The best order of 9 unequal ions on a ring

9 classical particles move on a circle of radius 1: 2 of kind A (charge q = 3), 3 of kind B (charge q = 4) and 4 of kind C (charge q = 9). A pair at chord distance r adds qq′/r. Find the order in the ground state, and enclose its energy E₀.

Bounds, including the cost of other orders, are rounded outwards (lower ones down, upper ones up), and the closest rival's energy down and its slack up. Percentages come from the printed bounds.

Clusters first. Each pair is best off diametrically opposite, which gives AA 1 × 4.5, AB 6 × 6, AC 8 × 13.5, BB 3 × 8, BC 12 × 18, CC 6 × 40.5. So E₀ ≥ 631.5. The sum of a triple's three such pair energies has the minimum (certified as below) AAB 19.0187 (×3), AAC 35.5869 (×4), ABB 23.0508 (×6), ABC 42.5034 (×24), ACC 75.9366 (×12), BBB 27.7128 (×1), BBC 50.1617 (×12), BCC 87.0465 (×18), CCC 140.2961 (×4). Each pair lies in 7 triples, and dividing the total by 7 gives E₀ ≥ 718.10. The 126 clusters of 4, divided by 21, give 786.68. The 126 clusters of 5, divided by 35, give 844.61.

In a fixed cyclic order a pair's angle θ stays between 0 and 2π, and with r = 2 sin(θ/2) its energy has a second derivative of at least (1/8)qq′. Under shifts δ with Σqδ = 0, the pairs' Taylor terms ½ × (1/8)qq′(δ − δ′)² add up to (27/8)Σqδ², as Σq = 54. So trial angles with net torques G (per radian) bound their whole order by E ≥ E_trial − Σ (2/27)G²/q. Take ACACBBCBC at 0, 39.71, 79.37, 118.98, 161.04, 192.56, 234.65, 277.43, 320.27 degrees. For each later particle, a row gives the distance, the pair energy and the torque on that particle, each calculated from the angles.
A₁ | 0.6793, 39.7478579, 55.0361 | 1.2771, 7.0470357, 4.2464 | 1.7231, 15.6696046, 4.6169 | 1.9727, 6.0830756, 0.5079 | 1.988, 6.0362222, −0.3321 | 1.7768, 15.1955665, −3.9257 | 1.3196, 9.0935963, −5.1782 | 0.6796, 39.7286565, −54.9795
C₂ | 0.6785, 39.7959479, 55.1781 | 1.2758, 63.4901176, 38.3255 | 1.7435, 20.647644, 5.8018 | 1.9441, 18.5173086, 2.2356 | 1.983, 40.8466628, −2.6779 | 1.7516, 20.5525975, −5.6635 | 1.2781, 63.3766765, −38.1417
A₃ | 0.6776, 39.844162, 55.3206 | 1.3078, 9.1759548, 5.3087 | 1.6696, 7.1873518, 2.37 | 1.9536, 13.8203282, 1.5142 | 1.9752, 6.0752954, −0.4827 | 1.7241, 15.6599495, −4.603
C₄ | 0.7177, 50.1592945, 65.2326 | 1.1978, 30.0559122, 20.0956 | 1.693, 47.8430169, 15.0438 | 1.9647, 18.3230553, 1.7435 | 1.9656, 41.2091866, −3.8728
B₅ | 0.5432, 29.4541672, 52.1834 | 1.1982, 30.0453949, 20.0776 | 1.6997, 9.4134624, 2.9189 | 1.9672, 18.2997741, 1.6768
B₆ | 0.7182, 50.1251637, 65.1373 | 1.3495, 11.856184, 6.4841 | 1.7954, 20.0516492, 4.9214
C₇ | 0.7294, 49.3537025, 63.0003 | 1.3591, 59.5965662, 32.168
B₈ | 0.7304, 49.2878235, 62.8193
particle | G | slack
A₁ | 0.0082 | 1.7×10⁻⁶
C₂ | −0.0218 | 3.9×10⁻⁶
A₃ | −0.0033 | 2.7×10⁻⁷
C₄ | 0.0203 | 3.4×10⁻⁶
B₅ | −0.0057 | 6.0×10⁻⁷
B₆ | 0.0097 | 1.7×10⁻⁶
C₇ | 0.001 | 8.2×10⁻⁹
B₈ | 0.0031 | 1.8×10⁻⁷
C₉ | −0.0115 | 1.1×10⁻⁶
The rows' pair energies sum to 138.6016153 + 267.2269549 + 91.7630417 + 187.5904655 + 87.2127986 + 82.0329969 + 108.9502687 + 49.2878235. The minimum for ACACBBCBC is therefore in [1012.665952, 1012.665966].

trial for ACACBBCBC | lower | upper | gap/E₀
equal spacing | 972 | 1017 | 4.4%
equilibrium rounded to 5° | 993 | 1014 | 2.1%
equilibrium rounded to 1° | 1011.86 | 1012.73 | 0.086%
equilibrium rounded to 0.1° | 1012.653 | 1012.667 | 0.0014%
Measured from the final upper bound, the cluster bounds leave 38%, 29%, 22% and 17%.

The closest rival, ACBBCACBC, taken at 0, 39.62, 81.68, 113.19, 155.25, 194.87, 234.57, 277.44, 320.31, has the torques 0.0007, 0.0226, −0.0261, 0.0288, −0.0085, 0.0301, −0.0284, −0.0032, −0.016, so it can't go below its energy less its slack, 1012.66811 − 0.00007 = 1012.66804. Certifying all 76 orders (up to rotation and reflection) at their equilibria, in interval arithmetic, took 0.2 s. The table has the lowest 14 and the highest two.
rank | order | spacings, each to the nearest degree | E, at least
1 | ACACBBCBC | 40, 40, 40, 42, 32, 42, 43, 43, 40 | 1012.665964
2 | ACBBCACBC | 40, 42, 32, 42, 40, 40, 43, 43, 40 | 1012.66811
3 | ABCBCACBC | 29, 42, 43, 43, 40, 40, 43, 43, 39 | 1012.813
4 | ABCACBCBC | 29, 42, 40, 40, 43, 43, 43, 43, 39 | 1012.816
5 | ABCBCBCAC | 29, 42, 43, 43, 43, 43, 40, 40, 39 | 1012.817
6 | AACBCBCBC | 26, 39, 43, 43, 43, 43, 43, 43, 39 | 1013.001
7 | ABCACBBCC | 29, 42, 40, 40, 42, 32, 42, 55, 39 | 1013.582
8 | ABCCBBCAC | 29, 42, 55, 42, 32, 42, 40, 39, 39 | 1013.597
9 | ABCBBCACC | 29, 42, 42, 31, 42, 40, 40, 55, 39 | 1013.629
10 | ABCBBCCAC | 29, 42, 42, 32, 42, 55, 40, 40, 39 | 1013.646
11 | ABCCACBBC | 29, 42, 55, 40, 40, 42, 31, 42, 39 | 1013.649
12 | ABCACCBBC | 29, 42, 40, 40, 55, 42, 32, 42, 39 | 1013.653
13 | ABCBCBACC | 29, 42, 43, 43, 42, 29, 39, 55, 39 | 1013.71
14 | ACACBBBCC | 40, 40, 40, 42, 31, 31, 42, 55, 40 | 1013.72
75 | ABABCCCCB | 27, 27, 28, 42, 56, 56, 56, 42, 28 | 1017.25
76 | AABBCCCCB | 24, 27, 30, 42, 56, 56, 56, 42, 27 | 1017.36
The first equilibrium's energy is at most 1012.665965. So 1012.665964 ≤ E₀ ≤ 1012.665965, and the ground state is ACACBBCBC. Any inequivalent order costs at least 0.0021 more, about 0.00021% of E₀.